Two-photon Rabi model: can a converged truncation be trusted?

A doublet (σz = ±1, σ₊ = σ₋† = |↑⟩⟨↓|) couples to an untruncated oscillator a. In units of a's quantum,
H = a†a + 6σz + 0.48(a² + a†²)(σ₊ + σ₋).
Among the states that H connects to |0,↓⟩ (no quanta), the lowest level seems to settle when a few are kept. Is that plateau the sector's ground energy?

Bounds are rounded outwards (lower ones down, upper ones up). Gaps and percentages come from the printed numbers, and the percentage for the plateau is rounded up.

a²σ₊ annihilates |0,↓⟩, and a†²σ₊ and a†²σ₋ alternately generate |0,↓⟩, |2,↑⟩, |4,↓⟩, |6,↑⟩, |8,↓⟩, …. In this chain d(n) = ⟨n|H|n⟩ and β(n) = ⟨n−1|H|n⟩², counting sites from 0.
|4j,↓⟩: d(2j) = 4j − 6, β(2j) = 0.2304(4j)(4j−1).
|4j+2,↑⟩: d(2j+1) = (4j+2) + 6 = 4j + 8, β(2j+1) = 0.2304(4j+2)(4j+1).
Thus d = −6, 8, −2, 12, 2, 16, 6, 20, … and β = 0, 0.4608, 2.7648, 6.912, 12.9024, 20.736, 30.4128, 41.9328, ….

Cut after sites 1, 2, 3, 4, 6 and 8, the chain gives the upper bounds −6.03283726, −6.03451883, −6.03470526, −6.03472572, −6.03472924 and −6.03472934.

Further along, a flat wave of alternating sign has about this energy:
n | (d(n) + d(n+1))/2 | β(n+1) | β(n+2) | mean d minus both √β
2 | 5 | 6.912 | 12.9024 | −1.22
4 | 9 | 20.736 | 30.4128 | −1.07
10 | 21 | 106.4448 | 127.1808 | −0.595
20 | 41 | 396.7488 | 435.9168 | 0.203
40 | 81 | 1530.3168 | 1606.3488 | 1.80
100 | 201 | 9354.7008 | 9541.3248 | 6.60
200 | 401 | 37140.9408 | 37511.8848 | 14.6
400 | 801 | 148009.4208 | 148749.0048 | 30.6

For any weight q > 0, a link can lower the energy by at most qψ(n)² + (β/q)ψ(n−1)², by a completed square. So H ≥ diag R, with R(n) = d(n) − q(n) − β(n+1)/q(n+1) and q(0) = 0. The weights q(2j) = 0.64(4j) and q(2j+1) = 0.64(4j+2) give
R(2j) = 4j − 6 − 0.64(4j) − 0.36(4j+1) = −6.36,
R(2j+1) = 4j + 8 − 0.64(4j+2) − 0.36(4j+3) = 5.64.
So the lowest energy is E ≥ R(0) = −6.36.

Now keep up to 8 sites exact. For the tail, q(2j) = 0.48(4j) and q(2j+1) = 0.5(4j+2) give
R(2j) = 4j − 6 − 0.48(4j) − 0.4608(4j+1) = 0.2368j − 6.4608,
R(2j+1) = 4j + 8 − 0.5(4j+2) − 0.48(4j+3) = 0.08j + 5.56.
Beyond site 7, R(n) ≥ R(8) = −5.5136 ≥ x = −6.03474, so there the pivots of H − x, eliminated inwards by p(n) = d(n) − x − β(n+1)/p(n+1), are at least q(n). From q(8) = 7.68, rounding down:
p(7): 26.03474 − 55.296/7.68 → 18.83474
p(6): 12.03474 − 41.9328/18.83474 → 9.80838
p(5): 22.03474 − 30.4128/9.80838 → 18.93404
p(4): 8.03474 − 20.736/18.93404 → 6.93956
p(3): 18.03474 − 12.9024/6.93956 → 16.17548
p(2): 4.03474 − 6.912/16.17548 → 3.60742
p(1): 14.03474 − 2.7648/3.60742 → 13.26831
p(0): 0.03474 − 0.4608/13.26831 → 0.00001
All are positive, so E ≥ −6.03474. Each row below is a separate certificate, whose pivots keep more digits than the worked ones. With S = d(0) − E ≈ 0.0347:
last site kept | lower (pivots) | upper (chain cut there) | gap/S | time
1 | −6.23 (tail) | −6.03 | 5.8 | 3 ms
2 | −6.0371 | −6.0345 | 0.075 | 3 ms
3 | −6.034754 | −6.034705 | 0.0014 | 3 ms
4 | −6.034754 | −6.034725 | 8.4e-4 | 3 ms
6 | −6.03472987 | −6.03472924 | 1.8e-5 | 6 ms
7 | −6.034729372 | −6.034729330 | 1.2e-6 | 9 ms
(tail): set by the least R further out.

So the plateau is the lowest level, to within 0.00010% of S. The last trial state peaks on site 0, |0,↓⟩, with ⟨a†a⟩ ≈ 0.00756 and ⟨σz⟩ ≈ −0.995 (uncertified). The first bound is short by 937% of S.